A moment bootstrap for the Hubbard model of polypentalene ladder

An infinite chain of C3H units is modelled by one π orbital on each of the sites A, B, C (carbon). Each cell's bonds, with the far end's cell offset in brackets, are of three types:
  α: A–C, C–B(1), with t = 2.4
  β: B–A(1), with t = 2.4
  γ: A–B, with t = 2.2
Coordination numbers are 3 for A and B, and 2 for C.

  H = −Σ_bonds t T_ij + Σ_sites (U/2) q_i²,

with T_ij = Σ_σ (c†_iσ c_jσ + h.c.) and q_i = n_i − 1. Here U = 6. Energies are in eV. There is n = 1 electron per site, and e is the ground-state energy per site. Which families of operators raise the lower bound on e most?

Bounds on e are rounded outwards (lower ones down, upper ones up). Gaps and percentages come from the rounded bounds.

For any operators O_a, the matrix ⟨O_a† O_b⟩ is positive semidefinite. The expectation values (moments) of a ground state averaged over the symmetries of H obey this. So the least energy of all symmetric moments that do, and that have the given density, is a lower bound, which a sum of squares certifies. Sites are named by position, so B1 is site B of cell 1. The equations of motion
  [c↑(A1), H] = −2.4 [c↑(B0) + c↑(C1)] + 6(n↓(A1) − ½) c↑(A1) − 2.2 c↑(B1),
  [c↑(C0), H] = −2.4 [c↑(A0) + c↑(B1)] + 6(n↓(C0) − ½) c↑(C0)
suggest which O to try.

Positive density matrices on single bonds, kept throughout, give e ≥ −4.9437. At that optimum the amplitudes g = ⟨c†_i↑ c_j↑⟩ around site A have Σg² = 3 × 0.486² ≈ 0.709, above Pauli's limit ⟨n↑⟩(1 − ⟨n↑⟩) = 0.500 × 0.500 ≈ 0.250. Operators are taken from windows: those of radius 0 to 2, counted in bonds, around the sites A0 C0 hold 2, 5 and 10 sites. Taking as O every c_i and c†_i in the largest window gives −3.1436. That optimum has Σg² = 2 × 0.2906² + 0.2157² ≈ 0.215. The site is empty, spin up, spin down or doubly occupied with probabilities 0.04657, 0.45343, 0.45343 and 0.04657, for which Cauchy–Schwarz allows 0.45343(√0.04657 + √0.04657)² ≈ 0.084, so no state has these moments. Adding b_iσ = (2n_i,−σ − 1)c_iσ gives −2.3484. With windows of radius 0, 1 and 2 this bound is −4.9437, −2.5994 and −2.3484.

Upper bounds come from trial states. Uncorrelated sites, filled at random so as to minimize just the on-site terms, have energy 0. A Hartree–Fock state in a quadrupled cell (local spins up to 0.21, hardly any net spin) gives e ≤ −1.8656. Matrix-product states of bond dimension 16, 40 and 100 give e ≤ −1.9033, −1.9469 and −2.0154. A gap is the distance from a lower bound to −2.0154, relative to the energy 2.0154 gained over the uncorrelated sites.

Each round now tries every remaining family and keeps the best. One-site operators fill the window of radius 2, and the others that of radius 1, which has 4 bonds. Here a pair i, j is a bond; a triple i, j, k is any three connected sites; l is two bonds from i; ñ_i = n_i − 1; S is the spin. Adjoints and all spin components are included. The 3-site ρ is the density matrix of the sites A0 C0 B1, B0 A1 C1, A0 B0 C0 and A0 B0 A1. A ground state also has ⟨[H, O]⟩ = 0, which is tried for number-conserving O of low degree whose equation needs no new moments. Trials above a size limit were skipped. Each entry is the rise of the rounded lower bound, in percent of the distance 0.3330 from −2.3484 to the upper bound, and 0 stands for anything under 0.05.
family | new moments at first | round 1 | round 2 | round 3 | round 4 | round 5 | round 6
{n_i, n_i², S_i, c†_i c_j} | 155 | 0 | 0.2 | 0.1 | 0.5 | 0 | 0
{c_i c_i, c_i c_j} | 49 | 0 | 0 | 0 | 0.4 | 0.1 | 0
ñ_i c_j | 110 | 3.0 | 0.4 | 0.3 | 2.1 | kept | kept
S_i c_j | 118 | 17.0 | kept | kept | kept | kept | kept
c†_i c_j c_j | 107 | 0.4 | 0.4 | 0.2 | 0.7 | 2.0 | kept
S_i S_j | 14 | 0 | 0 | 0 | 0 | 0 | 0
ñ_i b_j | 110 | 2.1 | 0 | 0.1 | 0.7 | 0.3 | 0.3
c†_i c_j c_k | 463 | 1.8 | 2.5 | 2.6 | kept | kept | kept
ñ_i ñ_j c_k | 392 | 0 | 0 | 0 | 0.4 | not tried | not tried
c_i c_j c_k | 75 | 0 | 0 | 0 | 0.6 | 0 | 0
S_i c_l | 183 | 2.8 | 4.3 | kept | kept | kept | kept
S_i S_l | 27 | 0 | 0 | 0 | 0 | 0 | 0
3-site ρ | 269 | 2.1 | 1.0 | 0.5 | 0.8 | 0.2 | 0.1
⟨[H, O]⟩ = 0 | 0 | 0.3 | 0.5 | 0.5 | 0.9 | 1.4 | 2.6
Once c†_i c_j c_k is in, the gain from ñ_i c_j grows from 0.3% to 2.1%. Most of what ñ_i c_j offered in round 1 is also supplied by S_i c_j. Most of what ñ_i b_j offered in round 1 is also supplied by S_i c_j.

In the ladder each row adds to those above it. The last columns are some uncertified means at one optimum. Sums and limits use their unrounded values.
added | moments | largest matrix | seconds for this solve alone | lower bound | gap | q_i² on A and B | q_i² on C | T_ij on α | T_ij on β | T_ij on γ | Σg² | its Cauchy–Schwarz limit
bonds only | 30 | 4 | <0.1 | −4.9437 | 145% | 0.384 | 0.384 | 1.945 | 1.945 | 1.945 | 0.709 | 0.236
c_i | 45 | 10 | 0.1 | −3.1436 | 56% | 0.093 | 0.093 | 1.163 | 1.163 | 0.863 | 0.215 | 0.084
b_i | 84 | 20 | 0.1 | −2.3484 | 17% | 0.278 | 0.252 | 1.118 | 1.006 | 0.767 | 0.178 | 0.201
S_i c_j | 202 | 28 | 0.2 | −2.2917 | 14% | 0.310 | 0.276 | 1.135 | 1.059 | 0.715 | 0.183 | 0.214
S_i c_l | 393 | 38 | 0.5 | −2.2773 | 13% | 0.318 | 0.281 | 1.139 | 1.066 | 0.709 | 0.183 | 0.217
c†_i c_j c_k | 958 | 62 | 3 | −2.2687 | 13% | 0.320 | 0.284 | 1.134 | 1.068 | 0.713 | 0.183 | 0.217
ñ_i c_j | 1067 | 70 | 4 | −2.2616 | 12% | 0.320 | 0.288 | 1.132 | 1.066 | 0.717 | 0.183 | 0.218
c†_i c_j c_j | 1190 | 78 | 4 | −2.2549 | 12% | 0.322 | 0.289 | 1.134 | 1.063 | 0.715 | 0.183 | 0.218
⟨[H, O]⟩ = 0 | 1190 | 78 | 5 | −2.2463 | 11% | 0.333 | 0.304 | 1.158 | 1.042 | 0.723 | 0.184 | 0.222
all the others at once | 2112 | 98 | 15 | −2.2444 | 11% | 0.334 | 0.305 | 1.158 | 1.043 | 0.722 | 0.184 | 0.222
A spin with three neighbours has Σ_j S_i·S_j ≥ −1.25. In the row 'b_i', site A holds a spin with probability 0.722, which allows −0.903, yet the sum is −1.147. The later rows respect this to 0.01 at that site.

From the bound −2.2463 after round 6, leaving out c_i costs 0.2466; b_i costs 0.0571; S_i c_j costs 0.0374; c†_i c_j c_k costs 0.0177; ñ_i c_j costs 0.0160; c†_i c_j c_j costs 0.0108; S_i c_l costs 0.0102; ⟨[H, O]⟩ = 0 costs 0.0086.

The gap 0.2290 of the best bound splits among the terms of H by the difference of their uncertified means:
term | coefficient per site | mean in the bound | in the best trial state | part of the gap
q_i² on A and B | 2 | 0.3340 | 0.3456 | 0.023
q_i² on C | 1 | 0.3052 | 0.3241 | 0.019
T_ij on α bonds | −1.6 | 1.1583 | 1.0965 | 0.099
T_ij on β bonds | −0.8 | 1.0432 | 0.9183 | 0.100
T_ij on γ bonds | −11/15 | 0.7223 | 0.7389 | −0.012

Result: −2.2444 ≤ e ≤ −2.0154 eV, a gap of 11%. The best mean-field energy found, −1.8656, is too high by 0.1498 to 0.3788.